Raising a lower bound with many small moment matrices: 8 electrons in 5 orbitals of disulfur monoxide with its S2–S3 bond stretched to 2.25 Å

Disulfur monoxide (OS₂, SMILES O=S=S, with its heavy atoms numbered from the left), with its S2–S3 bond stretched from 1.91 to 2.25 Å. It lies in the xy plane. Bond lengths in Å: O–S2 1.45. We keep 8 electrons in 5 localized RHF/6-31G* orbitals, and freeze the other 32. Filled in the mean field: 1 = sp(S2), 2 = p(O), 3 = πz(O–S2), 4 = σ(S2–S3). Empty: 5 = πz*(O–S2–S3).

Let a_p and b_p remove an up and a down electron from orbital p, and E_pq = a_p†a_q + b_p†b_q. Then H = Σ h_pq E_pq + ½ Σ (pq|rs) (E_pq E_rs − δ_qr E_ps) is defined by these rounded integrals, with h_pq = h_qp and (pq|rs) = (qp|rs) = (rs|pq). Any others are set to zero. That can drop small repulsion integrals, apart from their mean field, which we add to h. With that and the rounding, this H is only a model of the active space. Energies are in millihartree.
h11 = −3380, h22 = −3546, h33 = −3530, h44 = −3069, h55 = −2930, h12 = −75, h14 = −205, h24 = 187, h35 = −215
(11|11) = 607, (11|22) = 288, (11|33) = 340, (11|44) = 382, (11|55) = 378, (22|22) = 732, (22|33) = 565, (22|44) = 275, (22|55) = 405, (33|33) = 558, (33|44) = 303, (33|55) = 420, (44|44) = 519, (44|55) = 341, (55|55) = 389
(12|12) = 3, (13|13) = 22, (14|14) = 34, (15|15) = 54, (23|23) = 26, (24|24) = 8, (25|25) = 12, (34|34) = 7, (35|35) = 125, (45|45) = 13
(11|12) = −3, (11|14) = −10, (11|24) = −11, (11|35) = −76, (22|12) = 8, (22|14) = −4, (22|24) = −32, (22|35) = 166, (33|12) = 7, (33|14) = 2, (33|24) = −28, (33|35) = 115, (44|14) = 51, (44|24) = 8, (44|35) = −53, (55|14) = 12, (55|24) = −11, (55|35) = 25
(12|14) = −2, (12|24) = −2, (13|15) = −34, (13|34) = 5, (13|45) = −6, (14|24) = 4, (14|35) = −8, (15|25) = −2, (15|34) = −7, (15|45) = 11, (23|25) = 16, (23|34) = −3, (23|45) = 2, (24|35) = −6, (34|45) = −9

E₀ is the lowest energy of this finite-basis H for 8 electrons with total spin 0. ⟨H⟩ is linear in the moments γ_pq = ⟨E_pq⟩ and Γ(pq|rs) = ⟨E_pq E_rs⟩ − δ_qr γ_ps, the spin-free one- and two-electron reduced density matrices (RDMs). As H is real, we can take the state to be real, with γ_pq = γ_qp and Γ(pq|rs) = Γ(rs|pq) = Γ(qp|sr). Minimizing ⟨H⟩ over all values of the moments that meet a chosen set of necessary conditions is a semidefinite program, and gives a lower bound (the variational 2-RDM method, or bootstrap).

Our operators are the excitations E_pq, the triplet excitations M_pq = √6 b_p†a_q, the singlet pairs S_pq = b_q a_p + b_p a_q, the triplet pairs T_pq = √6 a_q a_p, the hole pairs S† and T†, and c_p = √2 a_p and c†. The square roots only clear fractions. Averaging a state over all directions of its spin leaves γ and Γ unchanged, so we always do so, for trial states too. Then γ and Γ determine the averages of our operators' products. Normal ordering gives
⟨S_pq†S_rs⟩ = Γ(pr|qs) + Γ(ps|qr)
⟨T_pq†T_rs⟩ = Γ(pr|qs) − Γ(ps|qr)
For holes, add 2δ_pq w_rs + 2δ_rs w_pq − δ_ps w_rq − δ_rq w_ps to each Γ(pq|rs), where w = δ − γ.

The N-representability conditions that we impose are:
- Sum rules, two for the number of electrons and one for the total spin: Σ γ_pp = 8, Σ_r Γ(pq|rr) = 7γ_pq and Σ_r Γ(pr|rq) = −2γ_pq.
- Box bounds: 0 ≤ γ_pp ≤ 2, 0 ≤ Γ(pp|qq) ≤ 4, and any other γ is within ±1 and Γ within ±2.
- ⟨A†A⟩ ≥ 0 for each single operator A above.
- The square O†O has ⟨O†O⟩ ≥ 0 for every real combination O of the operators in a chosen basis, so that their moment matrix ⟨A†B⟩ is positive semidefinite. It has a block for each type of operator, and the constant 1 counts as type E. Complete blocks give the P (S, T), Q (S†, T†) and G (E, M) conditions. With only two holes, Q alone would already be exact.

This H is small enough to diagonalize, so we do that first. To make a trial state, we take the main kets of the exact lowest state, and optimize and round their amplitudes. This trial state, which we don't normalize, gives an upper bound. In its kets, pq creates the singlet pair a_p†b_q† + a_q†b_p†, and pp creates a_p†b_p†.
ψ = 200|11 22 33 44⟩ − 39|11 22 44 55⟩ − 8|11 22 35 44⟩ − 8|22 33 44 55⟩ − 4|11 33 44 55⟩ − 3|11 22 33 55⟩ + 3|11 24 33 55⟩ − 3|12 33 44 55⟩
Its energy is U ≈ −16249.044, and its correlation energy, counted from its first ket, is 27. The orbitals hold 2.00, 2.00, 1.92, 2.00 and 0.08 electrons. By the gap we mean U minus the lower bound, and by a gain or loss a rise or fall of the lower bound. We also solve with complete blocks beforehand, and use that bound and E₀ to judge our progress and decide when to stop.

We start with these operators in the basis:
Complete blocks: E, M, S, T
The bound is then −16257.77.

Small matrices are cheaper than large ones, so instead of enlarging that basis we now choose small sets of operators of one type, and require each set's own moment matrix to be positive semidefinite. Sets may overlap. A step can start a new set, extend one, or merge two, and its cost is the number of new entries below the diagonal. At each step we look for moves that would rule out the current minimizer, and shortlist them by cheap estimates that use ψ. We try each candidate by solving again, and keep the one that gains most for its cost. Those that we show or work through are picked afterwards: the best of each sort of move, and a random sample of the others. Choices are made before rounding, and ties or very near ties are broken arbitrarily. Gains, losses and computed bounds follow from the rounded gaps, so a very small gain or loss shows as zero. Moments, matrix entries, weights and other diagnostics are each rounded from unrounded values, so they can disagree in the last digits, or show as zero when small. Numbers are computed in floating point unless they are called proved. Proved bounds are rounded outwards, and the windows between them come from the printed numbers, as do percentages. By the minimizer we mean the optimal moments, taken near their analytic centre if they aren't unique.

The dual solution is a certificate: it writes ⟨H⟩ as the bound plus nonnegative terms, such as weighted squares. A term's slack is its value in ψ, so the slacks add up to the gap and show where the bound, or ψ, falls short. In a tight certificate, an operator's square can therefore have a large weight only if the operator nearly annihilates ψ. A certificate's split into squares isn't unique, so squares that we quote in different places can come from different splits.

Step 1. The gap is 8.73. We try 18 candidates, and show 5.
Terms with most slack, taking at most one from each block: the square of E15 − 0.31 E13 + 0.24 E45 − 0.15 E43 + … with weight 141 has 2.0; the square of M15 − 0.34 M13 − 0.34 M43 + 0.33 M45 + … with weight 25 has 1.2; the square of S11† with weight 67 has 0.41.
The minimizer has γ55 = 0.17 (0.08 in ψ). For A = T15† and B = T45†,
⟨A†A⟩ = 6 − 3γ11 − 3γ55 + Γ(11|55) − Γ(15|51) = 0
⟨A†B⟩ = −3γ14 + Γ(14|55) − Γ(15|54) = −0.039, ⟨B†B⟩ = 6 − 3γ44 − 3γ55 + Γ(44|55) − Γ(45|54) = 0
So O = A + B has ⟨O†O⟩ = −0.078, against 0 in ψ.
candidate | a violated O | ⟨O†O⟩ | in ψ | cost | gain
start {S11†, S14†} | S11† − S14† | −0.032 | 0.0061 | 1 | 0.60
start {S11†, S22†, S55†} | S11† + 0.8 S22† + 0.2 S55† | −0.15 | 0.079 | 3 | 3.70
start {S11†, S55†} | S11† + 0.1 S55† | −0.051 | 0.014 | 1 | 3.35
start {S44†, S55†} | S44† + 0.1 S55† | −0.043 | 0.028 | 1 | 1.28
start {T15†, T45†} | T15† + T45† | −0.078 | 0 | 1 | 1.72
We start {S11†, S55†}.

Step 2. The gap is 5.38. We try 18 candidates, and show 8.
Slack in each block or other part of the certificate, leaving out any that rounds to zero: single operators 0.1, E 2.8, M 2.1, S† 0.4.
Terms with most slack: the square of E22 + 0.92 E35 + 0.63 E33 − 3.01 + … with weight 216 has 1.2; the square of M15 − 0.55 M43 + 0.47 M23 + 0.46 M45 + … with weight 12 has 1.1.
candidate | a violated O | ⟨O†O⟩ | in ψ | cost | gain
add S33† to {S11†, S55†} | S33† + 0.7 S11† + 0.2 S55† | −0.16 | 0.002 | 2 | 2.54
start {S13†, S15†} | S15† − 0.5 S13† | −0.0068 | 0 | 1 | 0.37
start {S15†, S45†} | S15† + 0.9 S45† | −0.018 | 0 | 1 | 0.71
start {S22†, S33†, S55†} | S33† + 0.9 S22† + 0.3 S55† | −0.25 | 0.029 | 3 | 2.22
start {T13†, T15†} | T13† − T15† | −0.018 | 0 | 1 | 0.37
start {T13†, T34†} | T13† + T34† | −0.037 | 0 | 1 | 0.56
start {T15†, T45†} | T15† + T45† | −0.057 | 0 | 1 | 0.89
start {T23†, T45†} | T23† + T45† | −0.026 | 0 | 1 | 0.32
We add S33† to {S11†, S55†}.

Step 3. The gap is 2.842. We try 18 candidates, and show 8.
candidate | a violated O | ⟨O†O⟩ | in ψ | cost | gain
add S22† to {S11†, S33†, S55†} | S22† + 0.9 S33† + 0.2 S55† | −0.19 | <0.001 | 3 | 1.179
start {S11†, S33†, S35†} | S11† − S35† − 0.4 S33† | −0.050 | <0.0001 | 3 | 0.327
start {S13†, S45†} | S13† + 0.8 S45† | −0.0064 | 0 | 1 | 0.123
start {S22†, S33†} | S22† + 0.3 S33† | −0.017 | 0.024 | 1 | 0.166
start {S22†, S35†} | S22† + 0.8 S35† | −0.022 | 0.0006 | 1 | 0.131
start {S22†, S55†} | S22† + 0.07 S55† | −0.018 | 0.010 | 1 | 0.460
start {S44†, S55†} | S44† + 0.06 S55† | −0.013 | 0.0078 | 1 | 0.373
start {T15†, T45†} | T15† + T45† | −0.039 | 0 | 1 | 0.745
We start {T15†, T45†}.

Step 4. The gap is 2.097. We try 19 candidates, and show 5.
Slack by part: single operators 0.03, E 1.20, M 0.83, S† 0.04.
Terms with most slack: the square of E23 + 0.65 E25 + 0.63 E15 + 0.61 E45 + … with weight 29 has 0.5; the square of M25 − 0.35 M43 + 0.17 M15 + 0.09 M23 + … with weight 32 has 0.33.
candidate | a violated O | ⟨O†O⟩ | in ψ | cost | gain
add S22† to {S11†, S33†, S55†} | S22† + 0.9 S33† + 0.2 S55† | −0.18 | <0.001 | 3 | 1.121
start {S22†, S33†, S55†} | S22† + 0.9 S33† + 0.2 S55† | −0.18 | <0.001 | 3 | 1.067
start {S22†, S55†} | S22† + 0.06 S55† | −0.014 | 0.0061 | 1 | 0.289
start {T12†, T14†} | T12† + T14† | −0.013 | 0 | 1 | 0.049
start {T15†, T25†} | T15† − T25† | −0.014 | 0 | 1 | 0.105
We add S22† to {S11†, S33†, S55†}.

Step 5. The gap is 0.976. We try 19 candidates, and show 6.
Terms with most slack: the square of E22 + 0.72 E35 + 0.56 E33 − 3.61 + … with weight 224 has 0.20; the square of M13 − 0.69 M25 + 0.5 M23 + 0.48 M15 + … with weight 13 has 0.17.
The minimizer has γ55 = 0.098 (0.082 in ψ) and Γ(22|33) = 3.828 (3.845 in ψ). For A = T23† and B = T45†,
⟨A†A⟩ = 6 − 3γ22 − 3γ33 + Γ(22|33) − Γ(23|32) = 0
⟨A†B⟩ = Γ(24|35) − Γ(25|34) = −0.0055, ⟨B†B⟩ = 6 − 3γ44 − 3γ55 + Γ(44|55) − Γ(45|54) = 0
So O = A + B has ⟨O†O⟩ = −0.011, against 0 in ψ.
candidate | a violated O | ⟨O†O⟩ | in ψ | cost | gain
add S44† to {S11†, S22†, S33†, S55†} | S44† + 0.9 S33† + 0.2 S55† | −0.10 | <0.001 | 4 | 0.450
start {S11†, S44†, S55†} | S44† + 0.7 S11† + 0.1 S55† | −0.020 | 0.012 | 3 | 0.305
start {S14†, S44†} | S14† + S44† | −0.0042 | 0.00086 | 1 | 0.036
start {S22†, S35†} | S22† + 0.9 S35† | −0.050 | 0.0010 | 1 | 0.240
start {S44†, S55†} | S44† + 0.04 S55† | −0.0068 | 0.0024 | 1 | 0.245
start {T23†, T45†} | T23† + T45† | −0.011 | 0 | 1 | 0.099
We start {S44†, S55†}.

Step 6. The gap is 0.731. We try 19 candidates, and show 6.
Slack by part: E 0.40, M 0.30, S† 0.03.
The minimizer has Γ(23|25) = −0.013 (−0.002 in ψ; coefficient 32 in ⟨H⟩, counting every term with this moment). For A = S22† and B = S35†,
⟨A†A⟩ = 4 − 4γ22 + 2Γ(22|22) = 0.002
⟨A†B⟩ = 2Γ(23|25) = −0.026, ⟨B†B⟩ = 2 − γ33 − γ55 + Γ(33|55) + Γ(35|53) = 0.007
So O = A + 0.9B has ⟨O†O⟩ = −0.039, against 0.0010 in ψ.
candidate | a violated O | ⟨O†O⟩ | in ψ | cost | gain
merge {S11†, S22†, S33†, S55†} and {S44†, S55†} | S33† + S44† + 0.2 S55† | −0.075 | 0.0004 | 3 | 0.205
add S35† to {S11†, S22†, S33†, S55†} | S22† + 0.9 S35† | −0.039 | 0.0010 | 4 | 0.279
add S44† to {S11†, S22†, S33†, S55†} | S33† + S44† + 0.2 S55† | −0.075 | 0.0004 | 4 | 0.205
add S33† to {S44†, S55†} | S33† + S44† + 0.2 S55† | −0.075 | 0.0004 | 2 | 0.180
start {S13†, S45†} | S45† + 0.9 S13† | −0.0025 | 0 | 1 | 0.021
start {S22†, S35†} | S22† + 0.9 S35† | −0.039 | 0.0010 | 1 | 0.170
We start {S22†, S35†}.

Step 7. The gap is 0.561. We try 21 candidates, and show 6.
candidate | a violated O | ⟨O†O⟩ | in ψ | cost | gain
merge {S11†, S22†, S33†, S55†} and {S22†, S35†} | S11† − S35† − 0.4 S33† | −0.017 | <0.0001 | 3 | 0.109
merge {S11†, S22†, S33†, S55†} and {S44†, S55†} | S33† + S44† + 0.2 S55† | −0.070 | 0.0004 | 3 | 0.205
add S11† to {S44†, S55†} | S11† + S44† + 0.07 S55† | −0.012 | 0.0009 | 2 | 0.058
add S33† to {S44†, S55†} | S33† + S44† + 0.2 S55† | −0.070 | 0.0004 | 2 | 0.176
start {S13†, S15†} | S15† − 0.9 S13† | −0.0023 | 0 | 1 | 0.045
start {T24†, T35†} | T24† − T35† | −0.0086 | 0 | 1 | 0.004
We add S33† to {S44†, S55†}.

Step 8. The gap is 0.385. We try 21 candidates, and show 7.
Slack by part: E 0.269, M 0.092, S† 0.024.
The minimizer has Γ(13|43) = −0.006 (0.000 in ψ; coefficient 10 in ⟨H⟩). For A = S14†, B = S33† and C = S55†,
⟨A†A⟩ = 2 − γ11 − γ44 + Γ(11|44) + Γ(14|41) = 0.001
⟨A†B⟩ = 2Γ(13|43) = −0.011, ⟨B†B⟩ = 4 − 4γ33 + 2Γ(33|33) = 0.144
⟨A†C⟩ = 2Γ(15|45) = 0.003, ⟨B†C⟩ = 2Γ(35|35) = −0.742, ⟨C†C⟩ = 4 − 4γ55 + 2Γ(55|55) = 3.81
So O = A + B + 0.2C has ⟨O†O⟩ = −0.020, against 0.0001 in ψ.
candidate | a violated O | ⟨O†O⟩ | in ψ | cost | gain
merge {S11†, S22†, S33†, S55†} and {S33†, S44†, S55†} | S11† + S44† + 0.06 S55† | −0.0073 | 0.00010 | 2 | 0.029
add S14† to {S11†, S22†, S33†, S55†} | S14† + S33† + 0.2 S55† | −0.020 | 0.0001 | 4 | 0.061
add S14† to {S33†, S44†, S55†} | S14† + S33† + 0.2 S55† | −0.020 | 0.0001 | 3 | 0.079
add T34† to {T15†, T45†} | T15† − T34† | −0.0042 | 0 | 2 | 0.041
start {S13†, S15†} | S13† − S15† | −0.0027 | 0 | 1 | 0.052
start {T15†, T34†} | T15† − T34† | −0.0042 | 0 | 1 | 0.039
start {T24†, T35†} | T24† − T35† | −0.0077 | 0 | 1 | 0.004
We start {S13†, S15†}.

Step 9. The gap is 0.333. We try 23 candidates, and show 6.
candidate | a violated O | ⟨O†O⟩ | in ψ | cost | gain
merge {S11†, S22†, S33†, S55†} and {S33†, S44†, S55†} | S11† + S44† + 0.06 S55† | −0.0077 | 0.00010 | 2 | 0.035
add S12† to {S33†, S44†, S55†} | S12† − S33† − 0.2 S55† | −0.021 | 0.0004 | 3 | 0.040
add T34† to {T15†, T45†} | T15† − T34† | −0.0047 | 0 | 2 | 0.068
start {T13†, T25†} | T13† + T25† | −0.0032 | 0 | 1 | 0.022
start {T23†, T25†} | T23† + T25† | −0.0045 | 0 | 1 | 0.067
start {T23†, T45†} | T23† + T45† | −0.0042 | 0 | 1 | 0.035
We start {T23†, T25†}.

We stop here, because the gap meets our target of 0.269. We did try 22 more candidates, which would have gained up to 0.072, but we leave them out. We end with 6 sets and 13 entries, for which the bound is −16249.310 and the gap is 0.266:
set | loss if removed
S11†, S22†, S33†, S55† | 3.85
S22†, S35† | 0.200
S33†, S44†, S55† | 0.314
S13†, S15† | 0.091
T15†, T45† | 0.708
T23†, T25† | 0.067
Merging all the sets of each type would take 34 entries and leave a gap of 0.113.

Completing every block, which gives all of P, Q and G, would leave a gap of 0.014. Adding the T1 and T2 conditions as well, ⟨O†O + OO†⟩ ≥ 0 for every cubic O, would leave 0.014.

The sum-of-squares certificate for the conditions that we chose, rounded to rational numbers and verified in exact arithmetic, proves E₀ ≥ −16249.310. These are some of its main squares:
weight | operator | slack
146 | E35 + 0.81 E22 + 0.4 E33 − 2.95 + … | 0.052
79 | S11† + 0.21 S33† + 0.1 S22† + 0.08 S55† | 0.001
70 | M15 + 0.57 M13 + 0.4 M45 + 0.15 M31 + … | 0.045
24 | S33† + 0.2 S55† | <0.0001
24 | S33† + 0.2 S55† | <0.0001
21 | M35 + 0.78 M55 − 0.46 M33 − 0.14 M53 + … | 0.004
To see why S11† and S55† go together, note that S11†|22 33 44 55⟩ = S55†|11 22 33 44⟩. These kets have amplitudes −8 and 200 in ψ, so they cancel in S11† + 0.04 S55†. Its square averages to 0 in ψ, against 0.0061 for S11† alone.
Since M15 puts an electron into the nearly full sp(S2), it nearly annihilates ψ, and its square averages to only 0.010 there.
Note that S33†|11 22 44 55⟩ = S55†|11 22 33 44⟩. These kets have amplitudes −39 and 200 in ψ, so they cancel in S33† + 0.2 S55†. Its square averages to 0.0001 in ψ, against 0.15 for S33† alone.

With the trial state, we have proved −16249.310 ≤ E₀ ≤ −16249.043, a window of 0.267, or 1.0% of ψ's correlation energy. Our earlier diagonalization gave E₀ ≈ −16249.058, so the lower bound is off by 0.252 and the upper by 0.015.